Delsarte–Yudin bounds for 26 particles on the sphere S² with the flat-topped repulsion exp(−(r/1.5)³)

N = 26 classical particles lie on the unit sphere in ℝ³, and r is the chord between two. The energy E sums exp(−(r/1.5)³) over all 325 pairs, and E₀ is its minimum. Particles may coincide.

Bounds, including those on the energy's second difference in N, are rounded outwards (lower ones down, upper ones up). Gaps and the slack on the trial come from the printed bounds, and shares of the slack are rounded so that they add up.

Write exp(−(r/1.5)³) as f(t), with t = x·y = 1 − r²/2. The zonal polynomials of S² are P₁ = t, P₂ = (3t² − 1)/2, P₃ = (5t³ − 3t)/2, P₄ = (35t⁴ − 30t² + 3)/8, P₅ = (63t⁵ − 70t³ + 15t)/8, … By the addition theorem, each structure factor S_k = 1 + (1/13) Σ_pairs P_k(t) is a sum of squares. For h = Σ c_k P_k,
E = 338 c₀ − 13 h(1) + Σ_pairs (f − h) + 13 Σ_(k≥1) c_k S_k,
so E₀ ≥ 338 c₀ − 13 h(1) if h ≤ f and c₁, c₂, … ≥ 0. Numerically f = 0.484 + 0.498 P₁ + 0.0874 P₂ − 0.0371 P₃ − 0.0220 P₄ − 0.00592 P₅ − 0.00167 P₆ + … The negative P₃ term rules out h = f.

Linear programs find h, and interval arithmetic proves h ≤ f. The dual optimum (uncertified) gives a particle w partners at each contact point t, and its first negative S_k shows the least degree worth trying next.
degree | t (w) with w ≥ 0.01 | f(t) | lower bound | next S_k ≤ −0.002 (k ≤ 30) | seconds
1 | −0.04 (25) | 0.411 | 133.61 | S₂ = −11 | 0.04
2 | −0.333 (19.5), 1 (5.5) | 0.275, 1 | 141.262 | – | 0.03

The best of 300 descents puts the particles on 4 sites, to within r = 0.02: 2 sites holding 7 and 2 sites holding 6. Pairs of sites lie at t = −0.391 (×1), −0.333 (×4), −0.272 (×1). Its S_k start 0.0089, 0.13, 14, 6.7, 0.21, 10. Its verified energy gives 141.262 ≤ E₀ ≤ 141.470. Random positions average 157.32, so the correlation energy (the amount that the upper bound saves) is 15.85. Relative to the correlation energy, the gap is 50% at degree 1 and 1.3% at 2.

A short certificate is exactly
h = 0.45639 + 0.4715 P₁ + 0.0721 P₂,
with h ≤ f proved on 18 subintervals. It has h(1) = 0.99999 against f(1) = 1, so E₀ ≥ 141.259. Its slack on the trial is 0.211. From unrounded values, the S_k supply 83.4% of that, including S₁ (26.0%) and S₂ (57.4%). The table shares out the rest, assigning the trial's pairs to the nearest local minimum of f − h.
t | P₁, P₂ | f | h | pairs | share of slack
−0.334 | −0.334, −0.333 | 0.27493 | 0.27492 | 253 | 16.3%
1 | 1, 1 | 1.00000 | 0.99999 | 72 | 0.3%

The same h gives E₀ ≥ 0.228195N² − 0.499995N for every N.
N | lower | trial's sites × occupancy | upper
24 | 119.44044 | 4×6 | 119.44267
25 | 130.122 | 1×7 + 3×6 | 130.286
26 | 141.259 | 2×7 + 2×6 | 141.470
27 | 152.854 | 3×7 + 1×6 | 153.007
28 | 164.90502 | 4×7 | 164.90807
With the best bounds for 26, this puts E₀(27) − 2E₀(26) + E₀(25) between 0.03 and 0.77.

Must particles come close? If all pairs have r ≥ r₀, h ≤ f is only needed there, and degree 30 gives E ≥ 141.276 for r₀ = 0.02, E ≥ 141.346 for r₀ = 0.05 and E ≥ 141.712 for r₀ = 0.1. The last exceeds the upper bound, so every ground state has a pair with r < 0.1.